Bound states of a network with nine attractive vertices and three leads

The wires are AB, AC, AD, IK of length 1; DE, EF, GH, JL, JM of length 2; CK, EG, FI, IJ of length 3. Half-infinite leads start at B, G and J. A continuous ψ has the energy ∫ψ′² + Σαψ(vertex)², with α = −2 at B, D, H, I, K and L; α = −1 at A, C and F; α = 0 at E, G, J and M. Count the levels λ = −κ² below the continuum, and bound them.

Bounds on λ and κ are rounded outwards (lower ones down, upper ones up), and for the supersolution κ coth κℓ is rounded down and κ/sinh κℓ up. Percentages and factors come from the printed bounds, and are rounded up.

For given vertex values, named after the vertices, the least energy is approached with ψ linear on the wires and nearly constant on the leads:

2A² − B² + C²/3 − D²/2 + 4E²/3 − F²/6 + 5G²/6 − 3H²/2 − I²/3 + 4J²/3 − 2K²/3 − 3L²/2 + M²/2 − 2AB − 2AC − 2AD − 2CK/3 − DE − EF − 2EG/3 − 2FI/3 − GH − 2IJ/3 − 2IK − JL − JM
= −(B + A)² − (3/2)(H + G/3)² + (G − E/3)² − (3/2)(L + J/3)² + (1/2)(M − J)² + (J − I/3)² + 3(A − C/3 − D/3)² − (5/6)(D + 2C/5 + 3E/5)² + (2/15)(C + 3E/2 − 5K/2)² + (11/9)(E − 9F/22 + 9K/22)² − (49/132)(F + 44I/49 − 27K/49)² − (64/441)(I + 261K/32)² + (129/16)K².

With six negative squares, there are exactly six negative levels.

Cutting every wire at its midpoint lowers all levels, and forcing ψ = 0 at a vertex's neighbours raises the lowest. Either way, each attractive vertex is left at the centre of a star, whose κ solves one equation.

vertex | cut star | pinned star
A | κ[3 tanh(κ/2)] = 1, κ ≤ 0.84 | unbound: Σ1/ℓ = 3 ≥ 1
B | κ[1 + tanh(κ/2)] = 2, κ ≤ 1.279 | κ[1 + coth(κ)] = 2, κ ≥ 0.796
C | κ[tanh(κ/2) + tanh(3κ/2)] = 1, κ ≤ 0.816 | unbound: Σ1/ℓ = 4/3 ≥ 1
D | κ[tanh(κ/2) + tanh(κ)] = 2, κ ≤ 1.362 | κ[coth(κ) + coth(2κ)] = 2, κ ≥ 0.742
F | κ[tanh(κ) + tanh(3κ/2)] = 1, κ ≤ 0.714 | κ[coth(2κ) + coth(3κ)] = 1, κ ≥ 0.323
H, L | κ[tanh(κ)] = 2, κ ≤ 2.066 | κ[coth(2κ)] = 2, κ ≥ 1.99
I | κ[tanh(κ/2) + 2 tanh(3κ/2)] = 2, κ ≤ 0.915 | κ[coth(κ) + 2 coth(3κ)] = 2, κ ≥ 0.392
K | κ[tanh(κ/2) + tanh(3κ/2)] = 2, κ ≤ 1.304 | κ[coth(κ) + coth(3κ)] = 2, κ ≥ 0.787

So −4.27 ≤ λ₁ ≤ −3.96.

For given vertex values, the least energy plus κ²∫ψ² is a quadratic form. Its matrix Q has the diagonal α + κ×(leads) + Σκ coth κℓ and the off-diagonals −κ/sinh κℓ. At κ = 2.01, (κ coth κℓ, κ/sinh κℓ) is (2.083, 0.549) for ℓ = 1; (2.011, 0.073) for ℓ = 2; (2.010, 0.010) for ℓ = 3. Rounded down and applied to (1, 1, 1, 1, 1, 1, 1, 20, 1, 1, 1, 7, 1), Q gives

A: 5.249×1 − 0.549×(1 + 1 + 1) = 3.602
B: 2.093×1 − 0.549×1 = 1.544
C: 3.093×1 − 0.549×1 − 0.010×1 = 2.534
D: 2.094×1 − 0.549×1 − 0.073×1 = 1.472
E: 6.032×1 − 0.073×(1 + 1) − 0.010×1 = 5.876
F: 3.021×1 − 0.073×1 − 0.010×1 = 2.938
G: 6.031×1 − 0.010×1 − 0.073×20 = 4.561
H: 0.011×20 − 0.073×1 = 0.147
I: 4.103×1 − 0.010×(1 + 1) − 0.549×1 = 3.534
J: 8.042×1 − 0.010×1 − 0.073×(7 + 1) = 7.448
K: 2.093×1 − 0.010×1 − 0.549×1 = 1.534
L: 0.011×7 − 0.073×1 = 0.004
M: 2.011×1 − 0.073×1 = 1.938

Such a positive vector with no negative row (a supersolution) makes Q positive semidefinite, so λ₁ ≥ −4.0401. In general Q has one negative pivot for each level below −κ². Take the pivots from A to M.

At κ = 2 they are 5.22, 2.02, 3.01, 2.01, 6.00, 3.00, 6.00, 0.00045, 4.07, 8.00, 2.00, 0.00067, 2.00, and at 1.999 the negative ones are H's −0.00055 and L's −0.00033, so −4.0000 ≤ λ₁, λ₂ ≤ −3.9960.
At κ = 1.115 they are 3.15, 0.286, 1.13, 0.030, 1.46, 1.22, 3.37, −0.876, 1.61, 4.51, 0.025, −0.872, 1.13, and at 1.114 the negative ones are H's −0.88, K's −0.015 and L's −0.87, so −1.2433 ≤ λ₃ ≤ −1.2409.
At κ = 1.083 they are 3.09, 0.224, 1.01, −0.160, 3.71, 1.18, 3.28, −0.907, 1.53, 4.39, 0.0017, −0.907, 1.09, and at 1.082 the negative ones are D's −0.17, H's −0.91, K's −0.0012 and L's −0.90, so −1.1729 ≤ λ₄ ≤ −1.1707.
At κ = 0.79 they are 2.60, −0.324, 0.994, 0.050, 0.211, 0.118, 1.86, −1.20, 0.572, 3.28, −1.55, −1.17, 0.826, and at 0.789 the negative ones are B's −0.33, F's −0.94, H's −1.2, K's −1.0 and L's −1.2, so −0.6241 ≤ λ₅ ≤ −0.6225.
At κ = 0.45 they are 2.20, −0.908, 0.355, −0.675, 2.06, 0.050, 1.51, −1.50, −1.21, 2.27, 0.011, −1.56, 0.462, and at 0.449 the negative ones are B's −0.91, D's −0.68, H's −1.5, I's −1.3, K's −0.019 and L's −1.4, so −0.20250 ≤ λ₆ ≤ −0.20160.

Against those upper bounds, κ² of the deepest cut stars overstates the binding energies by at most 6.9%, 6.9%, 50%, 46%, a factor of 2.7 and a factor of 4.2, and the supersolution, with κ set just above the numerical ground state's, overstates the first by at most 1.2%.